One electron on the bare nuclei of C₂H₄OS (SMILES O/C=C\S)

The 8 nuclei of C₂H₄OS are fixed by this idealized Z-matrix, in bohr and degrees:
O1
C2 O1 2.6
C3 C2 2.55 O1 125
S4 C3 3.25 C2 122 O1 0
H5 O1 1.85 C2 107 C3 0
H6 C2 2.05 O1 111 H5 180
H7 C3 2.05 C2 120 O1 180
H8 S4 2.55 C3 98 C2 180
One nonrelativistic electron in ℝ³ has H = −½Δ − Σ Zᵢ/rᵢ in atomic units. We enclose the deepest levels of this ion, C₂H₄OS³⁹⁺.

Bounds are rounded outwards (lower ones down, upper ones up). Percentages come from the printed numbers.

Near a nucleus Z, the other 7 attract by Φ + U₁ + U₂ + …, where the multipole Uₗ has the angular mean square (Mₗrˡ)²/(2l+1), so M₁ is the field. Its 1s level should be near e = −Z²/2 − Φ. Distances are shown rounded, but all sums use them unrounded.
S4: Φ = 8/5.80 + 6/5.08 + 6/3.25 + 1/4.70 + 1/7.02 + 1/4.58 + 1/2.55 ≈ 5.372, so e ≈ −133.372. The fields, 0.57 from C3, 0.24 from O1, 0.23 from C2, 0.15 from H8 and 3 more, combine to M₁ = 0.997; M₂ = 0.225 and M₃ = 0.066.

Cutting space into disjoint balls and their exterior, with Neumann conditions, lowers every level. For a nucleus alone in a ball of radius d, the slopes of hydrogen's regular s and p solutions at Zd give floors, in units of Z²: S (d = 1) has its first two levels above −0.501×256 and −0.126×256; O (d = 0.7) has no level under −0.503×64; C (d = 0.7) has no level under −0.522×36; H (d = 0.5) has no level under −3.056. In O1's ball the others attract by at most Σ Z/(distance − 0.7) ≈ 6/1.9 + 6/3.87 + 16/5.10 + 1/1.15 + 1/3.14 + 1/5.70 + 1/7.40, which rounds up to 9.4. The exterior's potential is harmonic, so it is lowest on some ball's surface. For each ball, here are that attraction, the floors under its first two levels, and the floor under the potential on its surface.
ball | others | first | second | surface
O1 | 9.4 | −41.6 | – | −20.9
C2 | 12.7 | −31.5 | – | −21.3
C3 | 13.2 | −32.0 | – | −21.8
S4 | 7.2 | −135.5 | −39.5 | −23.2
H5 (the worst H) | 13.7 | −16.8 | – | −15.7
So at most one level lies under ρ = −41.6, set by O1's first level, and the ground energy is at least −135.5, against −800 for the united atom. The balls tried give no ρ a full hartree above the 1s levels of C and O, so those aren't enclosed.

With that count, Temple's lower bound lies about σ²/(−41.6 − e) under the energy of a trial function with variance σ². A plain 1s has σ² ≈ M₁²/Z² + 9M₂²/2Z⁴ + 45M₃²/Z⁶. The factor 1 + Σ Uₗ(1/(lZ²) + r/((l+1)Z)), over l ≤ L, cancels those multipoles and gains about 9M₁²/4Z⁴ + 15M₂²/2Z⁶ + 525M₃²/8Z⁸.
S4: σ² ≈ 0.997²/256 + 0.225²/14564 + 0.066²/372827 ≈ 0.0039, and with every remainder bounded it is at most 0.0039, costing 0.0039/91.8 = 4.2×10⁻⁵. Polarizing gains 3.4×10⁻⁵ + 2.3×10⁻⁸ + 6.7×10⁻¹¹, and leaves σ² ≤ 3.7×10⁻⁶, 2.2×10⁻⁸, 8.5×10⁻⁹ for L = 1, 2, 3.

Temple's and Ritz's bounds take 90 ms of interval arithmetic. The table has the level's enclosure without polarization, its widths before rounding as L grows, and the best enclosure.
level | near | L=0 | widths at L=1, 2, 3 | best | width/Φ
1 | S4 | [−133.371888, −133.371845] | 4×10⁻⁸, 2×10⁻¹⁰, 9×10⁻¹¹ | [−133.371879451, −133.371879450] | 2×10⁻⁸%

To more digits S4's e is in [−133.3718453, −133.3718452], so level 1 lies between 3.41×10⁻⁵ and 3.43×10⁻⁵ below it. The balls' −135.5 was 1.6% too low.